Two electrons in a lattice of three wells, in one dimension

Two electrons (ħ = m = 1) move in the continuum between hard walls at x = ±6, in the potential v(x) = −0.5 cos(πx/2). They have the softened Coulomb repulsion w(r) = 1/√(r² + 0.25). E is the lowest singlet, and E′ the lowest triplet.

Bounds, including those on w, one-electron levels and Onsager's cost, are rounded outwards (lower ones down, upper ones up). Tabulated gaps come from the printed numbers.

The lowest one-electron levels are:
orbital | free wavenumber | energy to first order in v | certified at least
1 | (1/12)π | 0.034 + 0 | −0.071
2 | (1/6)π | 0.137 + 0 | −0.008
3 | (1/4)π | 0.308 − 0.250 | 0.035
4 | (1/3)π | 0.548 + 0 | 0.640
5 | (5/12)π | 0.857 + 0 | 0.903
Dropping w gives E ≥ −2 × 0.071 = −0.142, and w ≥ w(12) ≥ 0.083 raises that to −0.059.

Onsager: w is positive definite, so the two electrons with countercharges 0.3 and 0.3 at −3.75 and 3.75 have energy ≥ 0, self-terms included. In place of their repulsion, v gains 0.3w(|x + 3.75|) + 0.3w(|x − 3.75|), at a cost of ½(2 + 0.3² + 0.3²)w(0) + 0.09w(7.5) ≤ 2.192. The new levels give E ≥ 2 × 0.124 − 2.192 = −1.944, worse than dropping w.

A preliminary trial state gives E ≤ 0.11. Bazley's inequality w ≥ P[P(w + c)⁻¹P]⁻¹P − c holds for any projection P and shift c > 0. If P keeps the orbital products with energy under the cutoff 0.11 + c, all others stay at or above 0.11, and a finite matrix gives the bound. For the orbitals (1,1) alone, ⟨w⟩ ≈ 0.702 would become 1/0.64327 − 1 ≈ 0.555 at c = 1. The cutoff 1.11 keeps twelve singlets and gives 0.102. The final trial state's main configurations in the first eight orbitals have these uncertified weights.
orbitals | energy | in that matrix's lowest state | in the final trial state
(2,2) | −2 × 0.008 = −0.016 | 0.4190 | 0.4193
(1,3) | −0.071 + 0.035 = −0.036 | 0.2950 | 0.2952
(1,1) | −2 × 0.071 = −0.142 | 0.2502 | 0.2496
(3,3) | 2 × 0.035 = 0.070 | 0.0353 | 0.0353
(1,5) | −0.071 + 0.903 = 0.832 | 0.0005 | 0.0005
all others | – | under 0.0005 | 0.0001

Rayleigh–Ritz gives upper bounds, and gaps are relative to w's effect, 0.244.
c | cutoff | states | lower | upper | gap | time
1 | 1.11 | 12 | 0.10224 | 0.10237 | 0.053% | 30 ms
3 | 3.11 | 34 | 0.1022601 | 0.1022635 | 0.0014% | 30 ms
10 | 10.11 | 115 | 0.1022611 | 0.1022618 | 0.00029% | 50 ms
So 0.1022611 ≤ E ≤ 0.1022618. Even without w, the enclosures of the orbital energies would leave a gap of 3.7×10⁻⁷. The trial state has ⟨w⟩ ≈ 0.151 and largest natural occupations 1.151, 0.839, 0.010, under 0.001.

The same method encloses the other state.
state | bound without w | main orbitals and weight | lower | upper | minus E
lowest triplet | −0.079 | (1,2), 72% | 0.1025717 | 0.1025762 | [0.0003099, 0.0003151]

Other repulsions give:
w | E | E′ − E
0.1/√(r² + 0.25) | [−0.08455, −0.08454] | [0.02907, 0.02910]
0.25/√(r² + 0.25) | [−0.03472, −0.03471] | [0.01053, 0.01055]
0.5/√(r² + 0.25) | [0.01977, 0.01978] | [0.00267, 0.00269]
1.5/√(r² + 0.25) | [0.17475, 0.17476] | [0.00005, 0.00007]